The π–π dispersion coefficient between maleic anhydride and aniline

Maleic anhydride, C₄H₂O₃, is the planar ring O–C(O)–CH–CH–C(O), numbered 1 to 5 in that order, with O6 on C2 and O7 on C5. The ring atoms lie on a circle in the yz plane, with z pointing from its centre to O1 and numbers increasing from +z towards +y, and outside bonds are radial. Its bonds, and their symmetric copies, are O1–C2 = 1.38, C2–C3 = 1.49, C3–C4 = 1.35, C2–O6 = 1.19 and C–H = 1.09 Å. It is described by 8 π electrons (42 more are frozen) in 7 orbitals: π₁² π₂² π₃² π₄² of Hartree–Fock (RHF) in cc-pVDZ, and the 3 virtual π combinations closest to the STO-3G space.

Aniline, C₆H₇N, is the planar ring C(NH₂)–CH–CH–CH–CH–CH, numbered 1 to 6 in that order, with N7 on C1. The ring atoms lie on a circle in the yz plane, with z pointing from its centre to C1 and numbers increasing from +z towards +y, and outside bonds are radial (120° angles within substituents). Its bonds, and their symmetric copies, are C1–C2 = 1.41, C2–C3 = 1.39, C3–C4 = 1.40, C1–N7 = 1.38, N–H = 1.01 and C–H = 1.09 Å. It is described by 8 π electrons (42 more are frozen) in 7 orbitals: π₁² π₂² π₃² π₄² of Hartree–Fock (RHF) in cc-pVDZ, and the 3 virtual π combinations closest to the STO-3G space.

Each is in the lowest totally symmetric singlet state of its Coulomb Hamiltonian, whose rounded integrals define a finite-basis problem. Let s and ω be the squared transition dipoles along an axis i and the excitation energies of maleic anhydride, s′ and ω′ those of aniline along j, and X_ij = Σss′/(ω + ω′). Bound the dispersion energy −C₆/R⁶ in atomic units from moments of the two spectra. Bounds are rounded outwards. Widths are taken from the printed bounds; other table entries, intermediate steps and diagnostics use unrounded values.

As exceptions, the intervals for C₆, the geometric mean and Tang's rule come from other printed intervals. So does any percentage after “at least”, which is rounded down.

In each energy, 1/(ω + ω′) has derivatives of alternating sign. So Gauss's rule from k Lanczos steps (a₁ is the mean ω, b₁ its spread) bounds X from below, and Radau's, with one more line at the gap Δ, from above. The ground states and gaps come from untimed diagonalizations, and are then verified. Each row gives a spectrum's main excitation, its moments, and both rules as strengths at energies (π orbitals give no dipole along x):
spectrum | largest part | Δ | Σs | a₁ | b₁ | Radau, k = 1 | a₂ | Gauss, k = 2
maleic anhydride, y | 50% π₄ → π₅ | 0.341 | 6.387 | 0.4336 | 0.0990 | 3.404 at 0.3410, 2.983 at 0.5393 | 0.6954 | 5.741 at 0.4004, 0.646 at 0.7286
maleic anhydride, z | 51% π₄ → π₆ | 0.378 | 1.571 | 0.5287 | 0.0802 | 0.347 at 0.3780, 1.225 at 0.5714 | 0.9308 | 1.515 at 0.5133, 0.056 at 0.9462
aniline, z | 54% π₄ → π₆ | 0.345 | 5.863 | 0.4045 | 0.0742 | 3.572 at 0.3450, 2.291 at 0.4972 | 0.7892 | 5.666 at 0.3906, 0.197 at 0.8031
aniline, y | 43% π₄ → π₅ | 0.241 | 4.382 | 0.4331 | 0.0804 | 0.653 at 0.2410, 3.730 at 0.4667 | 0.7643 | 4.162 at 0.4146, 0.220 at 0.7828

The gaps alone give X_yz ≤ 6.387×5.863/(0.341 + 0.345) ≈ 54.6, and the means give X_yz ≥ 6.387×5.863/(0.4336 + 0.4045) ≈ 44.6. The two-line Radau spectra give X_yz ≤ 3.404×3.572/0.6860 + 3.404×2.291/0.8382 + 2.983×3.572/0.8843 + 2.983×2.291/1.0365 ≈ 45.7, and the Gauss ones X_yz ≥ 5.741×5.666/0.7910 + 5.741×0.197/1.2035 + 0.646×5.666/1.1192 + 0.646×0.197/1.5317 ≈ 45.4. Averaged over orientations, C₆ = ⅔(X_yz + X_yy + X_zz + X_zy).
k | Lanczos ms | X_yz | X_yy | X_zz | X_zy | C₆ | width/middle
1 | 0.8 | [44.68, 45.68] | [32.29, 33.09] | [9.87, 10.02] | [7.15, 7.29] | [62.6, 64.1] | 2.4%
2 | 1 | [45.412, 45.472] | [32.830, 32.881] | [9.9689, 9.9769] | [7.2328, 7.2397] | [63.629, 63.714] | 0.13%
3 | 2 | [45.4540, 45.4586] | [32.8657, 32.8700] | [9.97400, 9.97465] | [7.23735, 7.23792] | [63.6873, 63.6942] | 0.011%

From k = 2, taking only maleic anhydride to k = 3 closes 53% of the unrounded width, and taking only aniline there closes 38%.

At a fixed orientation, the pair of axes along the separation (listed first) counts four times and each transverse pair once. For example:
axes of maleic anhydride | parallel axes of aniline | C₆ | k = 3
x, y, z | x, y, z | X_yy + X_zz | [42.8397, 42.8447]
x, y, z | x, z, y | X_yz + X_zy | [52.6913, 52.6966]
x, y, z | z, x, y | X_zy | [7.23735, 7.23792]
x, y, z | y, x, z | X_zz | [9.97400, 9.97465]
z, x, y | x, y, z | X_yz | [45.4540, 45.4586]
z, x, y | x, z, y | X_yy | [32.8657, 32.8700]
z, x, y | z, x, y | X_yy + 4X_zz | [72.7617, 72.7686]

With up to 14 steps, the like pairs' coefficients are C in [47.713, 47.714] (maleic anhydride) and C′ in [85.111, 85.112] (aniline). Their geometric mean, [63.725, 63.727], is an upper bound by Cauchy–Schwarz, and is at least 0.048% too high. With the mean polarizabilities α in [12.203, 12.204] and α′ in [16.787, 16.788], Tang's rule 2CC′/(Cα′/α + C′α/α′) gives [63.697, 63.699], at least 0.0043% too high.